Free energy of a spin-1/2 Heisenberg cluster on a bipyramid over an 8-gon

Quantum spins a, b, c, d, e, f, g, h, i, j of size 1/2 have H = ΣJ S·S′ = a·b + a·c + a·d + a·e + a·f + a·g + a·h + a·i + b·j + c·j + d·j + e·j + f·j + g·j + h·j + i·j + 3 (b·c + b·i + c·d + d·e + e·f + f·g + g·h + h·i). With ħ and Boltzmann's constant 1, bound F = −T ln Z at T = 2.

Bounds are rounded outwards (lower ones down, upper ones up), and the gaps between them come from the printed numbers.

There are 2¹⁰ = 1024 states. With X = S(S + 1) = 3/4, the means mₙ of Hⁿ over them are m₁ = 0, m₂ = ΣJ²XX′/3 = (16×(3/4)² + 8×9×(3/4)²)/3 = 33/2 and, with 16 triangles, m₃ = (2/3)ΣΠ(JX) − ΣJ³XX′/6 = (2/3)(16×81/64) − (261/2)/6 = −33/4. Exact integer traces give the next ones as 11733/16, −14385/16, 3132369/64, −11872791/128.

Adding angular momenta, a·(b + c + d + e + f + g + h + i) ≥ −5/2, 3 c·(b + d) ≥ −3, 3 i·(b + h) ≥ −3, j·(b + c + d + e + f + g + h + i) ≥ −5/2, 3 e·(d + f) ≥ −3 and 3 g·(f + h) ≥ −3, so H ≥ −17. Parallel spins give the ceiling 10.

Z/1024 is the mean over the spectrum of φ(x) = exp(−(1/2)x), whose derivatives alternate in sign. A Gauss, Radau or Lobatto rule replaces the spectrum by a few weighted nodes with the same first K moments. It fixes none, one or both of those two ends as nodes, and the others are the roots of an orthogonal polynomial. By Hermite's remainder it overestimates Z if it has a node at −17, and otherwise underestimates it.
K = 2: Radau gives (33/611) φ(−17) + (578/611) φ(33/34) ≈ 265.45 + 0.58, so F ≥ −25.031.
   Radau gives (200/233) φ(−33/20) + (33/233) φ(10) ≈ 1.959 + 0.001, so F ≤ −15.208.
K = 3: Lobatto gives 0.021614 φ(−17) + 0.8801 φ(−429/614) + 0.09824 φ(10) ≈ 106.23 + 1.25 + 0.0007, so F ≥ −23.218.
   Gauss, from the roots of 2x² + x − 33, gives 0.469285 φ((−1 − √265)/4) + 0.5307 φ((−1 + √265)/4) ≈ 4.0686 + 0.0786, so F ≤ −16.707.
K = 4: Radau, from the roots of 46464x² − 59626x − 686235, gives 0.0058465 φ(−17) + 0.56618 φ(−3.2546) + 0.4280 φ(4.538) ≈ 28.734 + 2.882 + 0.044, so F ≥ −20.774.
   Radau, from the roots of 15576x² + 56528x − 176583, gives 0.305947 φ(−5.63945) + 0.6527 φ(2.010) + 0.04132 φ(10) ≈ 5.131 + 0.239 + 0.0003, so F ≤ −17.224.
K = 5: Lobatto, from the roots of x² + 2.01937x − 12.4616, gives 0.0023417 φ(−17) + 0.38843 φ(−4.6813) + 0.5770 φ(2.662) + 0.03222 φ(10) ≈ 11.509 + 4.035 + 0.152 + 0.0002, so F ≥ −19.370.
   Gauss, from the roots of x³ + 0.867255x² − 44.0096x − 6.05970, gives 0.1709 φ(−7.016) + 0.62478 φ(−0.1374) + 0.20435 φ(6.287) ≈ 5.705 + 0.669 + 0.009, so F ≤ −17.570.
K = 6: Radau, from the roots of x³ − 1.4821x² − 40.995x + 28.638, gives 0.00088095 φ(−17) + 0.2392 φ(−6.061) + 0.6073 φ(0.6894) + 0.1526 φ(6.854) ≈ 4.330 + 4.953 + 0.430 + 0.005, so F ≥ −18.411.
   Radau, from the roots of x³ + 5.68706x² − 26.5176x − 60.7012, gives 0.099482 φ(−8.0453) + 0.5135 φ(−1.810) + 0.3670 φ(4.168) + 0.02002 φ(10) ≈ 5.556 + 1.269 + 0.046 + 0.0001, so F ≤ −17.717.

Twenty traces took 1 s. Gaps are relative to −T ln 1024 − F, which is 3.94 at the last row's midpoint, and some odd K are skipped.
K | F ≥ | F ≤ | gap
6 | −18.411 | −17.717 | 18%
7 | −17.983 | −17.771 | 5.4%
8 | −17.862 | −17.796 | 1.7%
9 | −17.817 | −17.802 | 0.38%
10 | −17.8079 | −17.8041 | 0.096%
12 | −17.80475 | −17.80460 | 0.0038%
14 | −17.8046257 | −17.8046216 | 0.00010%
15 | −17.80462245 | −17.80462201 | 1.1×10⁻⁵%
For the lower bound at K = 6, the bond-by-bond floor −30 gives −22.783, and the floor −11.39 from a certified diagonalization gives −17.925.

The susceptibility has χT = tr M²e^(−H/T)/Z, with M = ΣSᶻ. The same rules bound that trace, on the spectrum weighted by M², and it is divided by the opposite bound on Z. The mean of M² over all states is ΣX/3 = 5/2, that of M²H is (2/9)ΣJXX′ = 5, and higher powers of H give 201/4, 1861/8, 80925/32, 505075/32. With K = 12:
T | F ≥ | F ≤ | χT ≥ | χT ≤
8 | −56.497 | −56.496 | 1.943 | 1.944
4 | −29.809 | −29.808 | 1.513 | 1.514
2 | −17.805 | −17.804 | 0.965 | 0.966
1 | −13.42 | −13.33 | 0.51 | 0.64
1/2 | −14.14 | −11.89 | 0.003 | no useful bound